Bounds on the addition energy of a hexagonal bipyramid in the Hubbard model

The eight sites have one orbital each, and the 18 bonds are 1–2–…–7, 1–6, 1–7, 1–8, 2–7, 2–8, 3–7, 3–8, 4–7, 4–8, 5–7, 5–8 and 6–8. The Hamiltonian is H = −t Σ hᵢⱼ + U Σ nᵢ↑nᵢ↓, where hᵢⱼ = Σσ (c†ᵢσ cⱼσ + h.c.) hops along a bond. Here t = 1 and U = 6, so energies are in units of t.

E(N) is the lowest energy of this finite lattice model with N electrons and any spin. We bound Δ = E(8) + E(6) − 2E(7).

Bounds are rounded outwards (lower ones down, upper ones up). Differences and percentages come from the printed numbers.

The one-electron levels are −4.6056, −1 (twice), 0, 1 (twice), 2 and 2.6056, so seven free electrons leave an open shell, with one in the orbital at 0. Site by site, the frontier orbital is (0, 0, 0, 0, 0, 0, 0.71, −0.71) at 0.

energy | N = 6 | N = 7 | N = 8 | second difference
free electrons | −13.2112 | −13.2112 | −13.2112 | 0.0000
least interaction energy | 0 | 0 | 0 | 0
best determinant found (upper bounds) | −7.550 | −6.663 | −3.807 | 1.969
Lanczos vector (upper bounds) | −8.719 | −7.797 | −4.706 | 2.169

The Lanczos vectors have spins 0, 1/2 and 0. To prove Δ > 0, lower bounds on E(6) and E(8) must add up to more than 2×(−7.797) = −15.594. For each N we minimize ⟨H⟩ over moments for which ⟨A†B⟩ is a positive semidefinite matrix and ⟨A†(Σnᵢ − N)⟩ = 0, averaging over the 24 permutations of the sites that preserve H, and verify the dual solution in interval arithmetic. For N = 7 every multiplet has a member with total Sᶻ = ½, so that is fixed too. At odd N, operators that lead to an impossible sector are set to annihilate the state. Rung 0 draws A and B from 1, cᵢσ, nᵢ, nᵢ↑nᵢ↓, cᵢ↑cᵢ↓ and the spins Sᵢ, and each later rung adds a family, all together with adjoints, spin-rotated images and i ↔ j.

rung | added | most moments | seconds | E(6) ≥ | E(7) ≥ | E(8) ≥ | Δ ≥ | Δ ≤
0 | – | 59 | 0.2 | −13.212 | −13.212 | −12.550 | −10.168 | 12.999
1 | nᵢ↓cᵢ↑ on the 8 sites | 81 | 0.2 | −10.355 | −9.006 | −6.958 | −1.719 | 4.587
2 | Sᶻᵢcⱼ↑ + S⁻ᵢcⱼ↓ on the 18 bonds | 215 | 0.6 | −9.553 | −8.292 | −5.838 | 0.203 | 3.159
3 | Sᶻᵢcₖ↑ + S⁻ᵢcₖ↓ on the 10 pairs i, k two bonds apart | 343 | 1.1 | −9.194 | −8.025 | −5.288 | 1.112 | 2.625
4 | Sᶻᵢ(nⱼ↓ − ½)cⱼ↑ + S⁻ᵢ(nⱼ↑ − ½)cⱼ↓ on the 18 bonds | 575 | 2.5 | −9.142 | −7.939 | −5.158 | 1.294 | 2.453
5 | nᵢcⱼ↑ on the 18 bonds | 880 | 6.0 | −9.075 | −7.913 | −5.143 | 1.376 | 2.401
6 | S⁺ᵢcⱼ↓ on the 18 bonds | 1183 | 16 | −9.071 | −7.905 | −5.134 | 1.389 | 2.385
7 | c†ᵢσ cⱼσ′ and cᵢσ cⱼσ′ on the 18 bonds | 1272 | 14 | −9.058 | −7.901 | −5.117 | 1.419 | 2.377

Rung 2 is the first to prove Δ > 0. By the last, seven electrons are favoured over both 6 and 8 for every chemical potential between −7.797 + 9.058 = 1.261 and −5.117 + 7.797 = 2.680. The last brackets on the three energies are 0.339, 0.104 and 0.411 wide, which makes that on Δ 0.958 wide, or 44% of the trial states' |Δ|.

Rung 7 gives these bounds when it is told less about the sector.

rung 7 with | E(6) ≥ | E(7) ≥ | E(8) ≥ | Δ ≥ | Δ ≤
no condition on Sᶻ | −9.058 | −7.929 | −5.117 | 1.419 | 2.433
only ⟨Σnᵢ⟩ = N | −9.062 | −7.931 | −5.117 | 1.415 | 2.437

These are some of the last rung's uncertified moments, with the symmetry-averaged trial states' in brackets.

moment | N = 6 | N = 7 | N = 8
⟨n₁⟩ | 0.768 (0.722) | 0.881 (0.883) | 0.995 (0.952)
⟨n₇⟩ | 0.696 (0.835) | 0.856 (0.850) | 1.014 (1.143)
Σ⟨nᵢ↑nᵢ↓⟩ | 0.312 (0.319) | 0.472 (0.485) | 0.697 (0.727)

Around other electron numbers, rung 7 gives:

N | E(N) ≥ | E(N) ≤ | Δ ≥ | trial Δ | Δ ≤
3 | −9.314 | −9.307 | – | – | –
4 | −9.913 | −9.864 | 0.772 | 0.999 | 1.097
5 | −9.642 | −9.422 | −0.127 | 0.261 | 0.701
6 | −9.058 | −8.719 | −0.105 | 0.219 | 0.897
7 | −7.901 | −7.797 | 1.419 | 2.169 | 2.377
8 | −5.117 | −4.706 | 0.571 | 1.176 | 1.998
9 | −0.940 | −0.439 | −0.320 | 0.308 | 1.310
10 | 3.919 | 4.136 | 0.491 | 1.202 | 1.636
11 | 9.703 | 9.913 | – | – | –